Where are the electrons of Tm¹²⁺?

The thulium ion Tm¹²⁺ has 57 electrons and a fixed nucleus, with H = Σᵢ(−½∇ᵢ² − 69/rᵢ) + W (continuum, nonrelativistic, atomic units), where W sums 1/rᵢⱼ over 1596 pairs. Let n count the electrons within R of the nucleus. Bound ⟨n⟩ in an exact ground state, of energy E, for R = 0.03, 0.1, 0.3, 0.63 and 1.2 bohr.

Bounds are rounded outwards (lower ones down, upper ones up). The gap and percentages come from the printed numbers.

The Hartree–Fock determinant [Kr] 4d¹⁰ 4f⁹ 5s² ⁶H° gives E ≤ −12896. So for any number t, a lower bound L on H + tn gives, in the ground state, t⟨n⟩ ≥ L − E ≥ L + 12896. Smearing the 57 electrons to Gaussians of width s lowers their repulsion, and their difference from a screening charge (charges q shaped like exp(−r²/a²)) has a positive Coulomb energy. Dropping that square gives Onsager's inequality W ≥ Σᵢu(rᵢ) − D, with u(r) = maxₛ[Σq erf(r/√(a² + s²))/r − 1/(√(2π)s)] and D = ΣΣqq′/√(π(a² + a′²)). That leaves independent electrons, whose lowest levels we add up. At t = 0, (q, a) = (1.8, 0.022), (6.4, 0.063), (16.8, 0.17), (31.6, 0.48) gives D ≤ 4654.79 (the unrounded sum of self-energies near 58.8, 259, 662, 830 and cross terms near 195, 199, 134, 669, 471, 1176). At a few radii, with one term for each Gaussian and the smeared electron's self-energy last, adding the terms as rounded:

r | best s | u(r) | screened charge 69 − ru
0.01 | 0.015 | 73 + 111 + 111 + 74 − 27 = 342 | 65.6
0.03 | 0.020 | 51 + 102 + 110 + 74 − 20 = 317 | 59.5
0.1 | 0.041 | 18.0 + 60.2 + 97.7 + 73.0 − 9.7 = 239.2 | 45.1
0.3 | 0.096 | 6.0 + 21.3 + 54.3 + 64.7 − 4.2 = 142.1 | 26.4
1 | 0.34 | 1.80 + 6.40 + 16.80 + 31.09 − 1.17 = 54.92 | 14.1
3 | 1.3 | 0.60 + 2.13 + 5.59 + 10.51 − 0.31 = 18.52 | 13.4

Lower bounds on the filled levels of −½∇² − 69/r + u are 1s² −2053.27, 2s² −342.76, 2p⁶ −329.04, 3s² −84.13, 3p⁶ −77.69, 3d¹⁰ −65.45, 4s² −23.58, 4p⁶ −20.90, 4d¹⁰ −15.96, 5s² −9.52, 4f⁹ −9.50, so E ≥ −8491.90 − 4654.79 ≥ −13147. That gap, 251 or 1.9% of the upper bound's size, gets divided by t, so t can't be small, while a large t distorts the atom.

The term tn is a barrier of radius R for t > 0, which bounds the count from below, and a well for t < 0, which bounds it from above. The screening is refitted each time. The table has the best t tried from a round series, and, if that gives information, a smaller and a larger one.

R | t | L | count
0.03 | 500 | −12176 | ≥ 1.4
0.03 | 1000 | −11308 | ≥ 1.5
0.03 | 2000 | −9950 | ≥ 1.4
0.03 | −500 | −14233 | ≤ 2.7
0.03 | −1000 | −15462 | ≤ 2.6
0.03 | −2000 | −18555 | ≤ 2.9
0.1 | 100 | −12227 | ≥ 6.6
0.1 | 200 | −11405 | ≥ 7.4
0.1 | 500 | −9699 | ≥ 6.3
0.1 | −100 | −14168 | ≤ 12.8
0.1 | −200 | −15308 | ≤ 12.1
0.1 | −500 | −19614 | ≤ 13.5
0.3 | 30 | −12332 | ≥ 18.8
0.3 | 70 | −11354 | ≥ 22.0
0.3 | 150 | −10055 | ≥ 18.9
0.3 | −20 | −13727 | ≤ 41.6
0.3 | −50 | −14681 | ≤ 35.7
0.3 | −100 | −16572 | ≤ 36.8
0.63 | 15 | −12501 | ≥ 26.3
0.63 | 30 | −11964 | ≥ 31.0
0.63 | 70 | −10776 | ≥ 30.2
0.63 | −150 | −21448 | ≤ 57.1 (no information)
0.63 | −300 | −29965 | ≤ 56.9
0.63 | −700 | −52733 | ≤ 56.91
1.2 | 15 | −12376 | ≥ 34.6
1.2 | 30 | −11731 | ≥ 38.8
1.2 | 70 | −10509 | ≥ 34.1
1.2 | −700 | −53041 | ≤ 57.4 (no information)

For the barrier of height 70 and radius 0.3, (q, a) = (2, 0.023), (7.4, 0.071), (11.4, 0.2), (35.9, 0.54) gives D ≤ 3890.77 and, per electron, the lower bounds 1s² −2019.07, 2s² −302.27, 2p⁶ −289.93, 3s² −53.87, 3p⁶ −46.41, 3d¹⁰ −31.59, 4s² −19.66, 4p⁶ −17.04, 4d¹⁰ −12.27, 4f¹¹ −10.34, so H + tn ≥ −7462.36 − 3890.77 ≥ −11354. Hence ⟨n⟩ ≥ (−11354 + 12896)/70 ≥ 22.0. Keeping the screening of t = 0 would give only 20.0.

For the well of depth 50 and radius 0.3, (q, a) = (1.7, 0.021), (6.1, 0.062), (23.4, 0.18), (25.5, 0.43) gives D ≤ 5345.68 and, per electron, the lower bounds 1s² −2081.44, 2s² −371.59, 2p⁶ −357.65, 3s² −111.00, 3p⁶ −105.28, 3d¹⁰ −94.24, 4s² −22.81, 4p⁶ −20.15, 4d¹⁰ −15.65, 4f¹¹ −14.91, so H + tn ≥ −9335.07 − 5345.68 ≥ −14681. Hence ⟨n⟩ ≤ (−14681 + 12896)/(−50) ≤ 35.7. Keeping the screening of t = 0 would give only 37.5.

Taking the best rows, and that the count lies between 0 and 57:

R | subshells with ⟨r⟩ < R | determinant's count | certified count | enclosed charge 69 − ⟨n⟩
0.03 | 1s | 2.0 | 1.5 to 2.6 | 66.4 to 67.5
0.1 | 1s 2s 2p | 9.6 | 7.4 to 12.1 | 56.9 to 61.6
0.3 | 1s 2s 2p 3s 3p 3d | 27.7 | 22.0 to 35.7 | 33.3 to 47.0
0.63 | 1s 2s 2p 3s 3p 3d 4s 4p 4d 4f | 46.1 | 31.0 to 56.9 | 12.1 to 38.0
1.2 | 1s 2s 2p 3s 3p 3d 4s 4p 4d 4f 5s | 55.8 | 38.8 to 57.0 | 12.0 to 30.2

The intervals span 55%, 49%, 49%, 56% and 33% of the determinant's counts. On average at most 18.2 electrons lie beyond 1.2 bohr.